O(3) quantum rotors on the honeycomb lattice

Each site of the infinite honeycomb lattice has a unit vector n with 3 components, whose squared angular momentum L² has levels l(l + 1). A site has 3 neighbours.
H = ½ Σ L_i² − (1/3) Σ_⟨ij⟩ n_i·n_j.
Bound the ground-state energy per site, e.

Bounds are rounded outwards (lower ones down, upper ones up). Gaps come from the printed bounds.

Write the coupling as −½n·γn, where the matrix γ has 1/3 on bonds. Then −1 ≤ γ ≤ 1, and dropping L² gives e ≥ −1/2. Next give each bond the share |γ_ij| of its ends' kinetic energy. Its ground state is rotation invariant, and there it is |γ_ij| times the pendulum L² − cos θ, with cos θ = n_i·n_j, which is tridiagonal on the zonal harmonics C_l, since cos θ C_l = ((l + 1)C_(l+1) + l C_(l−1))/(2l + 1). Its off-diagonal entries are negative, so putting any positive numbers in place of the C_l bounds it by the least ratio of a row's value to its C_l. Successive ratios C_l/C_(l−1) = 0.158, 0.072, 1, 1, … give at least −0.1581. The shares add up to ½ per site, so e ≥ −0.080.

Completing a square gives L_i² ≥ div F_i − F_i² for any tangent field F_i. For a matrix B = b(γ), let F_i be the part of (Bn)_i tangent to the sphere, and s = n_i·(Bn)_i. Then L_i² ≥ 2(B_ii − s) + s² − (Bn)_i², and s² − 2s ≥ −1. What is left of H is a quadratic form in unit vectors, which its extreme eigenvalue bounds, so
e ≥ tr b − 1/2 − ½ max(b² + γ),
with the trace taken per site and the maximum over −1 ≤ γ ≤ 1. Closed walks give tr γ² = 3/3² = 1/3, tr γ⁴ = 15/3⁴ and tr γ⁶ = 93/3⁶, while tr γ = tr γ³ = tr γ⁵ = 0.
b = 1.16 − 0.431γ has tr b = 1.16 and b² + γ = 1.3456 + 0.00008γ + 0.185761γ² ≤ 1.5315, so e ≥ −0.106.
b = 1.156 − 0.458γ − 0.108γ² has tr b = 1.12 and b² + γ = 1.336336 − 0.058896γ − 0.039932γ² + 0.098928γ³ + 0.011664γ⁴ ≤ 1.3481, so e ≥ −0.055.
b = 1.141 − 0.438γ − 0.108γ² − 0.046γ³ has tr b = 1.105 and b² + γ = 1.301881 + 0.000484γ − 0.054612γ² − 0.010364γ³ + 0.05196γ⁴ + 0.009936γ⁵ + 0.002116γ⁶ ≤ 1.3019, so e ≥ −0.046.
The spherical model's b = √(1.246 − γ) has tr b ≥ 1.0817 by Gauss quadrature, so e ≥ −0.042.

From above, independent rotors with |ψ|² = exp(κ cos θ) have ⟨cos θ⟩ = m(κ) = coth κ − 1/κ and energy ¼κm − ½m². No κ that was tried goes below 0. Let h = γn. The Jastrow state |ψ|² = exp(½β Σ n·h) has, by parts, the energy (¼β − ½)⟨n·h⟩. Take β = 0.94. Given the neighbours, n·h has the mean |h|m(β|h|). As m(x)/x falls, |h| ≤ 1, and ⟨h²⟩ ≥ 1/3 by Griffiths' inequality, ⟨n·h⟩ ≥ (1/3)m(0.94) ≥ 0.09876, and e ≤ −0.026.

The table collects the lower bounds, by the degree of b. Gaps to −0.026 are relative to the best trial state's |e|, 0.026.
method | e ≥ | gap | seconds
single bonds | −0.080 | 208% | –
degree 1 | −0.106 | 308% | 0.005
degree 2 | −0.055 | 112% | 0.009
degree 3 | −0.046 | 77% | 0.01
degree 5 | −0.042 | 62% | 0.01
degree 8 | −0.042 | 62% | 0.02
square root | −0.042 | 62% | 0.06
So −0.042 ≤ e ≤ −0.026. Second-order perturbation theory gives −(3/2 × 1/9)/6 ≈ −0.028, which isn't excluded. Spin waves give −1/2 + 0.944 ≈ 0.44, above a trial state.

With the coupling scaled, and the better lower bound's gap relative to the size of the upper bound:
factor | e ≥ (bonds) | e ≥ (square root) | e ≤ | state | gap
1/8 | −0.001309 | −0.000651 | −0.000433 | Jastrow | 50%
1/4 | −0.00521 | −0.00261 | −0.00172 | Jastrow | 52%
1/2 | −0.0206 | −0.0104 | −0.0068 | Jastrow | 53%
2 | −0.279 | −0.165 | −0.092 | Jastrow | 79%
4 | −0.855 | −0.612 | −0.401 | product | 53%
16 | −5.44 | −4.73 | −4.38 | product | 8.0%